Weighted clusters for the spin-1/2 Heisenberg model on the triangle-decorated triakis triangular lattice, J = (−0.4, 0.6, 1, 0.2, 0.3)

Spins 1/2 sit on the infinite triakis triangular lattice with an extra site joined to both ends of every bond. Its 2D cell has twelve sites (A, B1, B2, C1 to C3, D1 to D6), and A(1,0) is A shifted by (1,0) cells. Each cell's 27 bonds form five symmetry classes:
class 1, J₁ = −0.4: A–A(1,0), A–A(0,1), A–A(1,−1) (original bonds, making a connected net)
class 2, J₂ = 0.6: A–C1, A–C1(1,0), A–C2, A–C2(0,−1), A–C3, A–C3(1,−1) (making a connected net)
class 3, J₃ = 1: A–B1, A–B1(−1,0), A–B1(0,−1), A–B2, A–B2(1,0), A–B2(0,1) (original bonds, making a connected net)
class 4, J₄ = 0.2: A–D1, A–D2, A–D3(−1,0), A–D4, A–D5(1,0), A–D6 (making six-arm stars)
class 5, J₅ = 0.3: B1–D2, B1–D3, B1–D4(0,1), B2–D1, B2–D5, B2–D6(0,−1) (making three-arm stars)
H = Σ J Sᵢ·Sⱼ counts each bond once, with ħ = 1. Bound the ground-state energy per site, e.

Bounds are rounded outwards (lower ones down, upper ones up). Gaps and percentages come from the printed numbers.

Let c₁, c₂, c₃, c₄, c₅ be the means of ⟨S·S⟩ over each class. Then e = −0.1 c₁ + 0.3 c₂ + 0.5 c₃ + 0.1 c₄ + 0.15 c₅. Adding angular momenta shows −c₁ ≥ −1/4 on a bond, 6c₃ ≥ −2 on a six-arm star (A, B1, B2, B1(−1,0), B1(0,−1), B2(1,0), B2(0,1)), 3c₃ + 3c₅ ≥ −2 on a six-arm star (B1, A, D2, D3, A(1,0), A(0,1), D4(0,1)), 6c₂ + 6c₃ ≥ −7/2 on a twelve-arm star and c₃ + c₄ + c₅ ≥ −3/4 on a triangle (A, B1, D2). Multiplying by 0.1, 1/120, 1/60, 0.05 and 0.1 and summing gives e ≥ −0.3250.

Any state bounds e from above. These repeat a unit along the given cell vectors, perhaps with commuting or disjoint gates on top, so that interval arithmetic can evaluate them on the infinite lattice.
optimized unit | repeated by | e ≤
twelve unentangled spins | (1,0) (0,1) | −0.2375 + 10⁻⁶
twelve spins with 27 commuting gates exp(−iθSᶻSᶻ), one a bond, in local axes | (1,0) (0,1) | −0.2706
one 12-site cluster | (1,0) (0,1) | −0.2544
one 16-site and eight 1-site clusters joined by two 4-site gates | (1,0) (1,−2) | −0.2625

For Anderson's cluster bound, spread one cell's total couplings, −1.2 for c₁, 3.6 for c₂, 6 for c₃, 1.2 for c₄ and 1.8 for c₅, over the matching terms in a cluster, to make an operator W. Averaged over its symmetry copies, ⟨W⟩ = 12e in the ground state, so e ≥ λ/12 for its lowest eigenvalue λ. The weights can be tuned, and other terms added with weights that cancel over equivalent places, since neither changes that average. These are five of 37 clusters tried with tuned weights, each the best trade-off of bound and simplicity in its size range, except III, picked as a weaker contrast:
I, a triangle with five of its 41 neighbours: A, B1, A(0,1), A(1,0), B2(0,1), A(−1,1), C2, D3
II, C1 with its two neighbours and seven further sites: C1, A(−1,0), A, C1(−1,0), B2, B1(−1,0), A(0,−1), A(−1,1), D1, D3(−1,0)
III, B1 with its six neighbours and three further sites: B1, A, A(1,0), A(0,1), D2, D3, D4(0,1), C2, C1(1,0), C3(1,0)
IV, B1 with its six neighbours and six further sites: B1, A, A(1,0), A(0,1), D2, D3, D4(0,1), C2, C1(1,0), C3(1,0), B2(1,0), B2(0,1), B2(1,1)
V, B1 with its six neighbours and seven further sites: B1, D2, A, A(1,0), A(0,1), D3, D4(0,1), B2(1,1), A(1,1), C3(1,0), C2, C1(1,0), B2(1,0), B2(0,1)

The table has certified lower bounds on e, with the number of free weights in brackets. The gap is from a row's best bound to the best trial state's energy, relative to that energy's magnitude, 0.2706.
cluster | sites | bonds by class | equal weights | tuned weights | added pair terms | added four-site terms | gap | seconds
I | 8 | 5+2+6+1+1 | −0.4090 | −0.3602 (5) | −0.3586 (8) | −0.3575 (37) | 32% | 0.2
II | 10 | 5+3+6+2+2 | −0.3713 | −0.3500 (6) | −0.3496 (7) | −0.3482 (33) | 29% | 0.5
III | 10 | 3+6+3+3+3 | −0.3529 | none free | none free | none free | 30% | <0.1
IV | 13 | 3+6+9+3+3 | −0.3284 | −0.3205 (1) | −0.3199 (2) | −0.3199 (5) | 18% | 2
V | 14 | 5+6+10+3+3 | −0.3386 | −0.3205 (11) | −0.3178 (32) | not run | 17% | 11
On V, tuned weights close 27% of the gap from −0.3386 and added pair terms 4.0%.

Number the sites of IV from 1 to 13. Each row's terms share its weight evenly.
for | terms | equal weight | mean in a ground state of that W | tuned weight
c₁ | 2–3, 2–4, 3–4 | −1.2 | 0.218 | −1.2
c₂ | 2–8, 2–9, 3–9, 3–10, 4–8, 4–10 | 3.6 | −0.349 | 3.6
c₃ | 1–2, 1–3, 1–4 | 2 | −0.127 | 3.2
c₃ | 2–11, 2–12, 3–11, 3–13, 4–12, 4–13 | 4 | −0.365 | 2.8
c₄ | 2–5, 3–6, 4–7 | 1.2 | −0.077 | 1.2
c₅ | 1–5, 1–6, 1–7 | 1.8 | −0.341 | 1.8
Equal weights let c₃ be −0.365 on 2–11 but −0.127 on the equivalent 1–2. Tuning gives these two terms the weights 0.47 and 1.1, and both means become −0.325 in a mixture of the tuned W's lowest states. For total Sᶻ = 1/2, 3/2, 5/2, 7/2, 9/2, W's lowest levels are −3.8453, −3.8355, −3.7952, −3.5793, −2.1751, and no other sector goes below the least of them. With these rounded weights, interval Cholesky factorization proves W ≥ −3.8453, so e ≥ −0.3205.

That optimum still tells apart operators that the lattice makes equivalent. Added terms equalize the set below.
added terms | mean beforehand | weight
S·S on 1–8, 1–9, 1–10 | 0.238 | −1.2
S·S on 8–12, 9–11, 10–13 | 0.248 | 1.2
The six earlier weights are now −1.2, 3.6, 3, 3, 1.2, 1.8. With this rounding, W ≥ −3.8382, so e ≥ −0.3199, a gain of 0.0006.

The best lower bound is the table's entry for V with added pair terms, whose certificate isn't printed. So −0.3178 ≤ e ≤ −0.2706, which is 0.0331 to 0.0803 below the unentangled state's −0.2375.
uncertified mean | optimum of cluster V | best trial state | difference × coefficient in e
c₁ | 0.2286 | 0.2145 | 0.0014
c₂ | −0.3537 | −0.2774 | 0.0229
c₃ | −0.3257 | −0.2840 | 0.0209
c₄ | 0.2107 | 0.2275 | 0.0017
c₅ | −0.3127 | −0.3114 | 0.0002
The last column adds up to 0.0471, which differs from cluster V's gap of 0.0472 owing to rounding.

Retuning cluster IV, without added terms, at other values of J₁ gives these bounds, beside some of its uncertified means:
J₁ | e ≥ | c₁
−1 | −0.3552 | 0.24
−0.8 | −0.3434 | 0.23
−0.6 | −0.3319 | 0.23
−0.2 | −0.3093 | 0.22
0 | −0.2985 | 0.21
0.4 | −0.2784 | 0.19
Used as a trial state at another J₁, the original ground state has energy e + (0.25 c₁)(J₁ + 0.4), which can't be below that row's bound. Since e ≤ −0.2706, J₁ = 0.4 gives c₁ ≥ (−0.2784 + 0.2706)/0.2 ≥ −0.039.